When does the finite-range well r²(1 − r²)³ first bind in the s wave? Pointwise and averaged bounds

Take H = −∇² − g v(r) (ħ = 1, mass ½) in the continuum in three dimensions, with v(r) = r²(1 − r²)³ for r < 1 and v = 0 beyond. Bound states with ℓ = 0 appear at g = g₁, g₂, …. Write the radial function at zero energy as f, and bound g₁ by iterating from f₀ = 1 − r/2. Compare the start 1 − r⁴/5, and the case of ℓ = 1.

Bounds are rounded outwards (lower ones down, upper ones up), and Temple's parameter ρ is rounded down. Errors and gaps come from the printed numbers.

Let h = Gf be the bounded solution of −h″ − 2h′/r = v f on r ≤ 1 with h′(1) = −h(1), which joins on to the radial function 1/r outside. G has a positive kernel and eigenvalues 1/gⱼ, so g₁ lies between the extremes of f/Gf for any positive f (Collatz–Wielandt). Put fₙ₊₁ = Gfₙ.

v f₀ = r² − r³/2 − 3r⁴ + 3r⁵/2 + 3r⁶ − 3r⁷/2 − r⁸ + r⁹/2
f₁ = 167/9240 − r⁴/20 + r⁵/60 + r⁶/14 − 3r⁷/112 − r⁸/24 + r⁹/60 + r¹⁰/110 − r¹¹/264
f₀/f₁ has an interior minimum just above 46.1 at r ≈ 0.49, and has its maximum 1/(167/9240) = 9240/167 ≈ 55.329 at r = 0. Then f₂ is found in the same way, but not written out.

G is symmetric, so aᵢ₊ⱼ = ∫₀¹ r² v fᵢ fⱼ dr depends only on i + j, and each aₖ/aₖ₊₁ is a Rayleigh quotient above g₁.
a₀ = 1/5 − 1/6 − 11/28 + 3/8 + 1/4 − 3/10 − 1/44 + 1/12 − 1/52 = 823/120120 ≈ 0.006851482
a₁ ≈ 0.00014475625, a₀/a₁ ≈ 47.33116
a₂ ≈ 3.0604695×10⁻⁶, a₁/a₂ ≈ 47.29871
a₃ ≈ 6.4706880×10⁻⁸, a₂/a₃ ≈ 47.29744
a₄ ≈ 1.3680863×10⁻⁹, a₃/a₄ ≈ 47.29737

Temple's inequality needs a number ρ ≤ g₂. Here Tr G = ∫₀¹ r v dr = 1/40 = 0.025, so g₁ ≤ a₁/a₂ ≤ 47.3 gives g₂ ≥ 1/(1/40 − 1/47.3) ≥ 259. With ρ = 259, g₁ ≥ (ρaₖ₊₁ − aₖ)/(ρaₖ₊₂ − aₖ₊₁) if the numerator is positive, and k = 0 gives about 0.03064039/0.0006479054. The row for fₙ gives the extremes of fₙ₋₁/fₙ, and then Temple's lower and Rayleigh's upper bound from the unrounded moments up to a₂ₙ, each pair with its relative gap.

iterate | least ratio | greatest | gap/g₁ | Temple | Rayleigh | gap/g₁
f₁ | 46.1 | 55.4 | 20% | 47.2914 | 47.2988 | 0.016%
f₂ | 47.234 | 47.42 | 0.39% | 47.297353 | 47.2973682 | 0.000032%

A validated node count gives 47.29736314 < g₁ < 47.29736316, and g₂ ≈ 537.0. Measured from the middle of that interval, the last step divided the least ratio's error by 19 and Rayleigh's by 280. Knowing g₂ ≥ 536 would raise Temple's bound at f₂ to 47.2973616, and cut its error from 0.000021% to 3.3×10⁻⁶%.

Starting instead from f₀ = 1 − r⁴/5:
v f₀ = r² − 3r⁴ + 14r⁶/5 − 2r⁸/5 − 3r¹⁰/5 + r¹²/5
f₁ = 17/700 − r⁴/20 + r⁶/14 − 7r⁸/180 + r¹⁰/275 + r¹²/260 − r¹⁴/1050
f₀/f₁ has its minimum 1/(17/700) = 700/17 ≈ 41.176 at r = 0, and has its maximum (4/5)/(3008/225225) = 45045/752 ≈ 59.900 at r = 1.
v f₁ = 17r²/700 − 51r⁴/700 + 4r⁶/175 + 69r⁸/350 − 127r¹⁰/315 + 2221r¹²/5775 − 29303r¹⁴/150150 + 3361r¹⁶/90090 + 1077r¹⁸/100100 − 61r²⁰/9100 + r²²/1050
f₂ = 236527/454053600 − 17r⁴/14000 + 17r⁶/9800 − r⁸/3150 − 69r¹⁰/38500 + 127r¹²/49140 − 2221r¹⁴/1212750 + 29303r¹⁶/40840800 − 3361r¹⁸/30810780 − 359r²⁰/14014000 + 61r²²/4604600 − r²⁴/630000
f₁/f₂ has its minimum (17/700)/(236527/454053600) = 11027016/236527 ≈ 46.621 at r = 0, and has its maximum (3008/225225)/(81750016/292809391875) = 61103525/1277344 ≈ 47.836 at r = 1.
a₀ = 1/5 − 3/7 + 13/45 + 1/55 − 29/325 + 7/375 + 3/425 − 1/475 = 4688128/363738375 ≈ 0.01288874
a₁ ≈ 0.00027014435, a₀/a₁ ≈ 47.71055
a₂ ≈ 5.7076941×10⁻⁶, a₁/a₂ ≈ 47.32986
So a₁/a₂ gives g₁ ≤ 47.330, an error of 0.069% instead of 0.0030%, and f₁/f₂ lies between 46.62 and 47.84, a gap of 2.6% instead of 0.39%.

For ℓ = 1, the radial function is r f, −h″ − 4h′/r = v f with h′(1) = −3h(1), and aᵢ₊ⱼ = ∫₀¹ r⁴ v fᵢ fⱼ dr. From f₀ = 1 − 3r/4:
v f₀ = r² − 3r³/4 − 3r⁴ + 9r⁵/4 + 3r⁶ − 9r⁷/4 − r⁸ + 3r⁹/4
f₁ = 3/616 − r⁴/28 + 3r⁵/160 + r⁶/18 − 9r⁷/280 − 3r⁸/88 + r⁹/48 + r¹⁰/130 − 3r¹¹/616
f₀/f₁ has an interior minimum just above 162 at r ≈ 0.40, and has its maximum (1/4)/(1273/1441440) = 360360/1273 ≈ 283.08 at r = 1. Then f₂ is found in the same way, but not written out.
a₀ = 1/7 − 3/16 − 13/48 + 9/20 + 21/176 − 3/8 + 11/208 + 3/28 − 3/80 = 47/34320 ≈ 0.001369464
a₁ ≈ 7.2557507×10⁻⁶, a₀/a₁ ≈ 188.7419
a₂ ≈ 3.9070812×10⁻⁸, a₁/a₂ ≈ 185.7077
a₃ ≈ 2.1097669×10⁻¹⁰, a₂/a₃ ≈ 185.1902
a₄ ≈ 1.1398814×10⁻¹², a₃/a₄ ≈ 185.0865
Tr G = 1/120 ≈ 0.0083333 and g₁ ≤ a₁/a₂ ≤ 185.8 allow ρ = 338. Temple's quotient at f₂ is about (3.22393×10⁻⁸)/(1.74303×10⁻¹⁰), so the moments give 184.961 ≤ g₁ ≤ 185.087, while f₁/f₂ lies between 177.9 and 193.6. These gaps are 0.068% and 8.5% of the node count's g₁ ≈ 185.06.